The Neumann gap of a polyomino of 20 squares

· · A B · ·
· C D E F ·
G H I J K L
M N O P Q ·
R S · · T ·

With ∂ψ/∂n = 0 on the boundary of these 20 unit squares, the continuum −∇² has λ₁ = 0. Bound λ₂. How good are the upper bounds from its area and moments?

Bounds are rounded outwards (lower ones down, upper ones up). Widths and ratios come from the printed bounds.

Let m be the mean of ψ on a square. Over adjacent pairs, Σ(m − m′)² ≤ ∫|∇ψ|², and the variance within the squares is at most ∫|∇ψ|²/π². Adding the variances between and within them gives 1/λ₂ ≤ 1/a + 1/π², where a is the gap of the squares' graph Laplacian.

Dropping BE, CH, EJ, FK, MN, NO, OP, PQ and RS leaves a tree. Join every pair of squares by its path. By Cauchy–Schwarz, 20/a is at most the largest total length of the paths through one link.

link | smaller side | sizes | each side's summed distances to it | total length
HI | GHMNRS | 6, 14 | 9, 29 | 6×14 + 14×9 + 6×29 = 384
IJ | JKLPQT | 6, 14 | 9, 29 | 6×14 + 14×9 + 6×29 = 384
DI | ABCDEF | 6, 14 | 7, 31 | 6×14 + 14×7 + 6×31 = 368
JK | KLQT | 4, 16 | 4, 44 | 4×16 + 16×4 + 4×44 = 304
GH | GMR | 3, 17 | 3, 46 | 3×17 + 17×3 + 3×46 = 240
GM | MR | 2, 18 | 1, 63 | 2×18 + 18×1 + 2×63 = 180
KQ | QT | 2, 18 | 1, 61 | 2×18 + 18×1 + 2×61 = 176
AD | AB | 2, 18 | 1, 49 | 2×18 + 18×1 + 2×49 = 152
DE | EF | 2, 18 | 1, 49 | 2×18 + 18×1 + 2×49 = 152
HN | NS | 2, 18 | 1, 49 | 2×18 + 18×1 + 2×49 = 152
MR | R | 1, 19 | 0, 81 | 19 + 81 = 100
QT | T | 1, 19 | 0, 79 | 19 + 79 = 98
AB | B | 1, 19 | 0, 67 | 19 + 67 = 86
EF | F | 1, 19 | 0, 67 | 19 + 67 = 86
NS | S | 1, 19 | 0, 67 | 19 + 67 = 86
KL | L | 1, 19 | 0, 63 | 19 + 63 = 82
CD | C | 1, 19 | 0, 51 | 19 + 51 = 70
JP | P | 1, 19 | 0, 51 | 19 + 51 = 70
IO | O | 1, 19 | 0, 43 | 19 + 43 = 62

So a ≥ 5/96 and λ₂ ≥ 0.0518. The full Laplacian has the diagonal (2, 2, 2, 4, 4, 2, 2, 4, 4, 4, 4, 1, 3, 4, 3, 3, 3, 2, 2, 1). With 0.24 taken off it, the pivots are 1.76, 1.19, 1.76, 2.35, 1.99, 1.26, 1.76, 2.40, 2.24, 1.91, 1.48, 0.087, 1.29, −4.16, 10.2, 4.45, 3.03, 1.20, 0.307, 0.0063. Only N's is negative, so a > 0.24 and λ₂ ≥ 0.234. From above, try a bilinear ψ with these corner values:

  ·   ·  −5  −6  −8   ·   ·
  ·   5   0  −6 −10 −13   ·
 17  11   4  −4 −11 −16 −19
 19  16   8  −2 −12 −17 −19
 22  21  14  −2 −14 −17   ·
 24  22  22   · −19 −18   ·

Summed from A to T, ∫|∇ψ|² = (136 + 64 + 370 + 352 + 192 + 124 + 204 + 460 + 544 + 444 + 156 + 40 + 124 + 520 + 1104 + 736 + 106 + 28 + 244 + 76)/6 = 1004, ∫ψ² = (712 + 2056 + 1084 + 256 + 2256 + 5686 + 9030 + 3652 + 352 + 2112 + 7134 + 11362 + 13750 + 8092 + 1272 + 2392 + 8152 + 17836 + 14152 + 10438)/36 = 10148/3 and ∫ψ = 3/4. Without its mean, ψ gives λ₂ ≤ 0.297. On triangles of diameter h, Crouzeix–Raviart elements with Liu's correction, and conforming linear ones, give these lower and upper bounds:

h | edges | lower | upper | width/upper | time
1 | 132 | 0.253 | 0.297 | 15% | 10 ms
1/2 | 504 | 0.265 | 0.282 | 6.0% | 20 ms
1/4 | 1968 | 0.2702 | 0.2765 | 2.3% | 50 ms
1/8 | 7776 | 0.2720 | 0.2745 | 0.91% | 0.3 s (also bounding λ₃ to λ₆)

From the picture's lower left corner, the centroid is (11/4, 47/20), the variances of x and y are 109/48 and 1813/1200, and their covariance is 27/80. So 3x + y, less its mean, gives λ₂ ≤ 0.418, which is 1.5 times the table's 0.2745. The disc of equal area (Szegő–Weinberger) gives 1.8412²π/20 ≤ 0.533, or 1.9 times.